The magnetization curve of the spin-(½, 2) Heisenberg cross-coupled ladder

Each cell n ∈ ℤ has spins aₙ and bₙ of lengths ½ and 2 (ħ = 1), and

H = H₀ − h Sᶻ_total, with H₀ = Σₙ [aₙ·aₙ₊₁ + bₙ·bₙ₊₁ + aₙ·bₙ − 1.5 (aₙ·bₙ₊₁ + bₙ·aₙ₊₁)].

Bound M, the ground state's Sᶻ per cell, for h ≥ 0.

Bounds on energies, M and h are rounded outwards (lower ones down, upper ones up). Widths come from the printed bounds.

Let e(h) be the ground-state energy per cell. At h = 6, the translates of

K = a₁·a₂ + b₁·b₂ + 0.5 a₁·b₁ + 0.5 a₂·b₂ − 1.5 a₁·b₂ − 1.5 b₁·a₂ − 3 aᶻ₁ − 3 aᶻ₂ − 3 bᶻ₁ − 3 bᶻ₂

add up to H. The lowest sectors of K begin at −13.885 for total Sᶻ = 2 (12 states), −14.3802 for 3 (8), −14.010 for 4 (4) and −12.75 for 5 (1). So e(6) ≥ −14.381.

Below, L ≤ e comes in the same way from clusters of up to seven spins, with optimized weights. These are separate certificates, which are not printed, and L(6) = −14.007 improves on the bound from K. A matrix-product state with ⟨H₀⟩ ≤ ε and magnetization m (both rounded safely) gives e ≤ U = ε − hm, rounded up. Reversing all spins shows that M ≥ 0 for h > 0. A ground state at h is a trial state at h′, so (h′ − h)M ≤ U(h) − L(h′), and the best h′ on each side gives the last column. A cluster certificate proves M = 2.5 for h > 8.521.

h | ε | m | U | L | proved M
0 | −9.0504 | 0 | −9.0504 | −9.35 | within ±0.36
0.75 | −8.9839 | 0.1678 | −9.1097 | −9.409 | 0 to 0.53
1.5 | −8.759 | 0.3668 | −9.3092 | −9.577 | 0 to 0.72
2.25 | −8.3646 | 0.5769 | −9.6626 | −9.897 | 0.16 to 0.93
3 | −7.7984 | 0.7925 | −10.1759 | −10.389 | 0.39 to 1.14
3.75 | −7.0602 | 1.0112 | −10.8522 | −11.054 | 0.63 to 1.35
4.5 | −6.1512 | 1.2315 | −11.6929 | −11.88 | 0.86 to 1.55
5.25 | −5.0728 | 1.4527 | −12.6994 | −12.864 | 1.09 to 1.75
6 | −3.8254 | 1.6745 | −13.8724 | −14.007 | 1.34 to 1.92
6.75 | −2.4064 | 1.897 | −15.2111 | −15.311 | 1.60 to 2.12
7.5 | −0.8005 | 2.1224 | −16.7185 | −16.794 | 1.87 to 2.31
8.25 | 1.0712 | 2.3598 | −18.3971 | −18.445 | 2.13 to 2.48
9 | 2.25 | 2.5 | −20.25 | −20.25 | 2.5

The trial magnetization rises at every step of this grid until it saturates.

At h = 4.5, the rows 3 and 6 give (−10.389 + 11.6929)/1.5 ≤ M ≤ (−11.6929 + 14.007)/1.5. That interval depends on the cluster (a run of sites in the order a₁, b₁, a₂, …) as follows.

best of up to three clusters of each length, by the sum of both L | L(3) | L(6) | M(4.5) | width, as a part of saturation | time
a₁…b₂ | −11.046 | −14.381 | 0.43 to 1.80 | 55% | 0.05 s
b₁…b₃ | −10.581 | −14.087 | 0.74 to 1.60 | 34% | 0.3 s
b₁…a₄ | −10.522 | −14.083 | 0.78 to 1.60 | 33% | 0.8 s
first table (up to 7 spins) | −10.389 | −14.007 | 0.86 to 1.55 | 28% | 3 s

The rounded table can't prove an exactly flat plateau, but it limits how wide one can be. A state of magnetization M has ⟨H₀⟩ ≥ L + hM for every row of the first table. To be a ground state it must lie at or below every trial energy, which is possible only between the fields listed here for chosen values of M.

M | ⟨H₀⟩ ≥ | lowest h | highest h
1/2 | −8.772 | (−8.772 + 8.9839)/(0.5 − 0.1678) ≥ 0.63 | (−7.7984 + 8.772)/(0.7925 − 0.5) ≤ 3.33
3/2 | −4.989 | (−4.989 + 6.1512)/(1.5 − 1.2315) ≥ 4.32 | (−2.4064 + 4.989)/(1.897 − 1.5) ≤ 6.51